Anharmonic zero-point energy of FMgCl

In dimensionless normal coordinates q ∈ ℝ⁴, without rotational and Coriolis terms, model FMgCl by H = Σωᵢ(pᵢ² + qᵢ²)/2 + V₃ + V₄ + 0.3Σqᵢ⁶, with pᵢ = −i∂ᵢ. In cm⁻¹, ω₁ = 789 (Mg–F stretch), ω₂ = 399 (Mg–Cl stretch), ω₃ = 136 (bend) and ω₄ = 136 (bend), and

V₃ = −30q₁³ − 50q₁²q₂ + 14q₁q₂² + 47(q₁q₃² + q₁q₄²) − 13q₂³ + 32(q₂q₃² + q₂q₄²),
V₄ = 2.6q₁⁴ + 3.2q₁²q₂² − 12(q₁²q₃² + q₁²q₄²) − 4.5(q₁q₂q₃² + q₁q₂q₄²) + 0.52q₂⁴ − 3.1(q₂²q₃² + q₂²q₄²) + 2.8(q₃⁴ + q₄⁴) + 5.6q₃²q₄².

These are the leading terms, rounded, of a fit to B3LYP/def2-TZVPP gradients, and the sextic wall is added by hand. Bound the lowest eigenvalue E. All claims are about this model, not about experiment.

Bounds, including any figure marked "at least", are rounded outwards (lower ones down, upper ones up), and the threshold for t is rounded up. Widths and percentages come from the printed numbers.

The wall is needed. Without it, the potential along q = t(−1, 0, 1, 0) is 462.5t² − 17t³ − 6.6t⁴, negative beyond t = 7.19, so a wave packet moved out there has arbitrarily low energy.

The harmonic ground state has energy 730, plus ¾(2.6 + 0.52 + 5.6) + ¼(3.2 − 24 − 6.2 + 5.6) = 1.19 from V₄ and 2.25 from the wall. So E ≤ 733.44. At second order, V₃'s mean slopes lower this by 9²/1578 + 12.5²/798 = 0.247, and its three-quantum states by 2.542 (0.520 from q₁q₃²). The result, 730.651, is no bound.

For polynomials Wᵢ(q), ‖(∂ᵢ + Wᵢ)ψ‖² ≥ 0 says that pᵢ² ≥ ∂ᵢWᵢ − Wᵢ². So E ≥ L if the potential plus Σωᵢ(∂ᵢWᵢ − Wᵢ²)/2 − L is a sum of squares. A semidefinite program finds W and Gram matrices of sizes 16, 8, 8 and 3, which are then made exact and checked. The slack is the distance from L to the best upper bound, 730.521, relative to the 2.92 by which the harmonic state lies above that.

terms in Wᵢ | coefficients | L | slack | time
linear | 8 | 529.4 | 6890% | 200 ms
linear, and qᵢ², qᵢ³ | 14 | 630.4 | 3430% | 100 ms
any quadratic (without qᵢ³) | 22 | 689.1 | 1420% | 100 ms
cubic in qᵢ and one other mode | 42 | 728.4 | 73% | 200 ms
any cubic | 48 | 729.53 | 34% | 200 ms

Ritz's method gives E ≤ 733.02 with up to 2 quanta (15 states), 730.56 with up to 4 quanta (70 states), 730.527 with up to 6 quanta (210 states) and 730.521 with up to 14 quanta (3060 states).

The last certificate's largest terms are

W₁ ≈ 0.999q₁ − 0.051q₁q₂ + 0.042q₃² + 0.042q₄² − 0.038q₁²
W₂ ≈ 1.003q₂ − 0.047 + 0.045q₃² + 0.045q₄² − 0.032q₂²
W₃ ≈ 1.001q₃ + 0.105q₁q₃ + 0.103q₂q₃ − 0.026q₁²q₃ + 0.018q₃³
W₄ ≈ 1.001q₄ + 0.105q₁q₄ + 0.103q₂q₄ − 0.026q₁²q₄ + 0.018q₄³

To first order, 47q₁q₃² calls for 2·47/1061 = 0.089 as the coefficient of q₁q₃ in W₃; the optimum has 0.10. The dual program is a relaxation: it minimizes the energy over moments of q that obey just these inequalities. The next table gives the fall in L when one Wᵢ alone is kept linear, and uncertified moments for linear W / cubic W / the best Ritz state.

mode | loss | ⟨q⟩ | ⟨q²⟩ | ⟨q⁴⟩
1 (789) | 44 | −0.103 / −0.011 / −0.011 | 0.694 / 0.506 / 0.505 | 5.86 / 0.77 / 0.76
2 (399) | 9.6 | −0.087 / 0.031 / 0.031 | 0.708 / 0.506 / 0.503 | 5.34 / 0.77 / 0.76
3 (136) | 0.82 | 0 | 0.814 / 0.495 / 0.491 | 11.40 / 0.75 / 0.71
4 (136) | 0.82 | 0 | 0.814 / 0.495 / 0.491 | 11.40 / 0.75 / 0.71

Of the first row's slack, the second row (one-mode terms) removes 50%, and the fourth (those and pairs of modes) 98.9%. For this model of FMgCl, 729.53 ≤ E ≤ 730.521, a width of 0.14% of E. The harmonic value 730 is not excluded, and the second-order one is too high by at least 0.12. With the wall raised from 0.3, the same methods give [732.1, 734.7] (width 2.6) at 0.9 and [740.5, 746.8] (width 6.3) at 3.

Gaps and ratios use the printed bounds unless stated. Intermediate decimals and uncertified values are each rounded from full precision. The final lower bound is the row 'any cubic', and needs its whole certificate, not just the terms printed.